The spectral gap from a supersymmetric partner

(a) On the line let W = 3x³ + x/2 and H₋ = −d²/dx² + W² − W′. Its gap Δ is the slowest relaxation rate of the diffusion dX = −2W(X)dt + √2·dB. Bound Δ.
(b) As in (a), with W = 3x³ + 2x.

Bounds are rounded outwards (lower ones down, upper ones up). Percentages come from the rounded numbers as printed.

(a) With Q = d/dx + W, H₋ = Q†Q annihilates the normalizable exp(−∫W). QQ† has the same spectrum without that zero, so Δ is the lowest level of H = QQ† = −d²/dx² + V, with V = W² + W′. V and its ground state are even, so only x > 0 is written. For x > 0, V = 9x⁶ + 3x⁴ + 37x²/4 + 1/2.

As H = H₋ + 2W′ and
  2W′ − 1 = 18x² ≥ 0
the Bakry–Émery bound is Δ ≥ 1.

For real w(x), integrating ‖ψ′ + wψ‖² by parts gives H = A†A + U, with A = d/dx + w and U = V + w′ − w² (w(0) = 0 leaves no boundary term). As A†A ≥ 0, Δ ≥ inf U, and a number lies under U if the difference can be written with no negative term.

With w = ax, U = 9x⁶ + 3x⁴ + (37/4 − a²)x² + a + 1/2, and inf U is largest near a = 3.28. For w = 10x/3,
  w′ = 10/3 and w² = 100x²/9
  U = 9x⁶ + 3x⁴ − 67x²/36 + 23/6
  U − 29/8 = 9x⁶ + 3x⁴ − 67x²/36 + 5/24 = 9x²(x² − 1/6)² + 6(x² − 19/108)² + 11/486 ≥ 0
so Δ ≥ 29/8 = 3.625.

With w = bx³ + ax, U = (9 − b²)x⁶ + (3 − 2ab)x⁴ + (−a² + 3b + 37/4)x² + a + 1/2, and inf U is largest near a = 3.45 and b = 1.25. For w = 13x³/10 + 69x/20,
  w′ = 39x²/10 + 69/20 and w² = 169x⁶/100 + 897x⁴/100 + 4761x²/400
  U = 731x⁶/100 − 597x⁴/100 + 499x²/400 + 79/20
  U − 79/20 = 731x⁶/100 − 597x⁴/100 + 499x²/400 = (731/100)x²(x² − 597/1462)² + 209x²/7310 ≥ 0
so Δ ≥ 79/20 = 3.95.

No orthogonality is needed for an upper bound on the partner. Take ψ = (1 + 4x²/3)φ with φ = e^(−3x²), so that ψ′/φ = −8x³ − 10x/3. Averaging over the normalized φ², ⟨xⁿ⁺²⟩/⟨xⁿ⟩ = (n + 1)/12, so ⟨x²⟩ = 1/12, ⟨x⁴⟩ = 1/48, ⟨x⁶⟩ = 5/576, ⟨x⁸⟩ = 35/6912 and ⟨x¹⁰⟩ = 35/9216. Then
  norm = ⟨16x⁴/9 + 8x²/3 + 1⟩ = 1/27 + 2/9 + 1 = 34/27
  kinetic = ⟨64x⁶ + 160x⁴/3 + 100x²/9⟩ = 5/9 + 10/9 + 25/27 = 70/27
  potential = ⟨16x¹⁰ + 88x⁸/3 + 301x⁶/9 + 257x⁴/9 + 127x²/12 + 1/2⟩ = 35/576 + 385/2592 + 1505/5184 + 257/432 + 127/144 + 1/2 = 6419/2592
and Δ ≤ (70/27 + 6419/2592)/(34/27) = 13139/3264 < 4.0255.

So 3.9500 ≤ Δ ≤ 4.0255, a gap of 1.9% of Δ itself. Numerically (uncertified) Δ ≈ 4.02068. On the same scale the lower bounds 1.0000, 3.6250 and 3.9500 miss it by 75%, 9.8% and 1.8%, and the upper by 0.12%.

(b) For x > 0, V = 9x⁶ + 12x⁴ + 13x² + 2.

As H = H₋ + 2W′ and
  2W′ − 4 = 18x² ≥ 0
the Bakry–Émery bound is Δ ≥ 4.

With w = ax, U = 9x⁶ + 12x⁴ + (13 − a²)x² + a + 2, and inf U is largest near a = 4.05. For w = 4x,
  w′ = 4 and w² = 16x²
  U = 9x⁶ + 12x⁴ − 3x² + 6
  U − 472/81 = 9x⁶ + 12x⁴ − 3x² + 14/81 = (x² − 1/9)²(9x² + 14) ≥ 0
so Δ ≥ 472/81 > 5.8271.

With w = bx³ + ax, U = (9 − b²)x⁶ + (12 − 2ab)x⁴ + (−a² + 3b + 13)x² + a + 2, and inf U is largest near a = 4.24 and b = 1.83. For w = 19x³/10 + 127x/30,
  w′ = 57x²/10 + 127/30 and w² = 361x⁶/100 + 2413x⁴/150 + 16129x²/900
  U = 539x⁶/100 − 613x⁴/150 + 701x²/900 + 187/30
  U − 187/30 = 539x⁶/100 − 613x⁴/150 + 701x²/900 = (539/100)x²(x² − 613/1617)² + 23x²/5390 ≥ 0
so Δ ≥ 187/30 > 6.2333.

Take ψ = (1 + 5x²/4)φ with φ = e^(−27x²/8), so that ψ′/φ = −135x³/16 − 17x/4. Averaging over the normalized φ², ⟨xⁿ⁺²⟩/⟨xⁿ⟩ = 2(n + 1)/27, so ⟨x²⟩ = 2/27, ⟨x⁴⟩ = 4/243, ⟨x⁶⟩ = 40/6561, ⟨x⁸⟩ = 560/177147 and ⟨x¹⁰⟩ = 1120/531441. Then
  norm = ⟨25x⁴/16 + 5x²/2 + 1⟩ = 25/972 + 5/27 + 1 = 1177/972
  kinetic = ⟨18225x⁶/256 + 2295x⁴/32 + 289x²/16⟩ = 125/288 + 85/72 + 289/216 = 2551/864
  potential = ⟨225x¹⁰/16 + 165x⁸/4 + 949x⁶/16 + 381x⁴/8 + 18x² + 2⟩ = 1750/59049 + 7700/59049 + 4745/13122 + 127/162 + 4/3 + 2 = 30436/6561
and Δ ≤ (2551/864 + 30436/6561)/(1177/972) < 6.2693.

So 6.2333 ≤ Δ ≤ 6.2693, a gap of 0.57% of Δ itself. Numerically (uncertified) Δ ≈ 6.26533. On the same scale the lower bounds 4.0000, 5.8271 and 6.2333 miss it by 36%, 7.0% and 0.51%, and the upper by 0.063%.